Hydrogen in a hard sphere with a field gradient

In atomic units and without spin, H = ½p² − 1/r − 0.3(2z² − x² − y²) in the continuum ball r < 2, with ψ = 0 at its wall. Enclose E, the lowest level with L_z = 0 and even parity in z. Levels are counted within that sector.

Bounds are rounded outwards (lower ones and floors down, upper ones up). Gaps come from the printed numbers.

Split off U = −0.3(2z² − x² − y²), which is at least −2.4 in the ball. The rest separates, and local energies bound its first levels:
level | orbital | at least | with U = −2.4
1 | 1s | −0.126 | −2.526
2 | 3d | 3.327 | 0.927
3 | 2s | 3.327 | 0.927
4 | 5g | 7.646 | 5.246

Try f = (2 − r)Y(0, 0), where Y(ℓ, m) are normalized spherical harmonics with Condon–Shortley signs.
  (2z² − x² − y²)Y(0, 0) = r²[(2√5/5)Y(2, 0)], and ⟨r²⟩ = 8/7.
With ⟨½p²⟩ = 5/4 and ⟨1/r⟩ = 5/4, E ≤ 1.25 − 1.25 ≤ 0.000, and the variance is 0.7621. Temple's bound E ≥ ⟨H⟩ − variance/(ρ − ⟨H⟩) needs a floor ρ under level 2 but above ⟨H⟩, and 0.927 is one.

To raise it, replace U by sU − 2.4(1 − s), so that every level rises with s. A floor ρ for one level then stays valid at larger s. There, each negative root of (H − ρ)v = μ(H − ρ)²v in a basis gives a floor ρ + 1/μ for one of the levels below (Lehmann). With 56 polynomials, and each s chosen beforehand from their Ritz values:
s | floor used | new floors, from level 1 | seconds, given the matrices
1 | 5.246 for level 4 | −0.154, 2.768, 3.560 | 0.004
With ρ = 2.768 as the floor for level 2, the single function f gives about 0.0000 − 0.7621/2.768, so E ≥ −0.28. Four orthogonal functions, each normalized, do better:
function | row of H | row of H² | coefficient
(2 − r)Y(0, 0) | 0, 0.6614, −0.3703, 0 | 0.7621, 3.4523, −1.5372, −0.8913 | 50
(2 − r)(r − 1)Y(0, 0) | 0.6614, 3.5000, −0.3919, −0.2708 | 3.4523, 20.3519, −3.7482, −5.5397 | −7
r²(2 − r)Y(2, 0) | −0.3703, −0.3919, 3.4009, 1.6830 | −1.5372, −3.7482, 20.2550, 47.3348 | 5
r²(2 − r)(r − 7/5)Y(2, 0) | 0, −0.2708, 1.6830, 10.8215 | −0.8913, −5.5397, 47.3348, 222.2563 | −1
That mixture has ⟨H⟩ ≈ −373.9742/2575 ≈ −0.1452, ⟨H²⟩ ≈ 246.5146/2575 ≈ 0.0957 and variance 0.0746, so −0.171 ≤ E ≤ −0.145.

Lehmann's lower bound is Temple's for the best mixture. Here it and Ritz's upper bound use polynomials in r, x, y and z that vanish at the wall, and Δ ≈ 2.92 is the distance to level 2.
degree | functions | Lehmann from 0.927 | Lehmann from 2.768 | Ritz | gap/Δ | seconds, given the matrices
1 | 1 | −0.83 | −0.28 | 0.01 | 0.099 | 0.005
2 | 2 | −0.28 | −0.175 | −0.120 | 0.019 | 0.004
3 | 4 | −0.186 | −0.1541 | −0.1498 | 0.0015 | 0.003
4 | 6 | −0.1555 | −0.15354 | −0.15320 | 1.2e-4 | 0.004
5 | 9 | −0.15427 | −0.153499 | −0.153440 | 2.0e-5 | 0.003
7 | 16 | −0.1534891 | −0.1534831 | −0.1534816 | 5.1e-7 | 0.004

The best function has ⟨2z² − x² − y²⟩ ≈ 0.201 (f has 0), and its largest weights are 0.9909 on Y(0, 0), 0.0090 on Y(2, 0) and 3.1e-5 on Y(4, 0) (uncertified).

Scaling the applied field:
factor | steps in s | level 2's floor before | after | lower | upper
0.1 | 0 | 3.087 | 3.087 | −0.12526 | −0.12525
0.3 | 1 | 2.607 | 3.164 | −0.12738 | −0.12737
0.7 | 1 | 1.647 | 2.940 | −0.13848 | −0.13847
1 | 1 | 0.927 | 2.768 | −0.15349 | −0.15348
1.3 | 1 | 0.207 | 2.594 | −0.17503 | −0.17502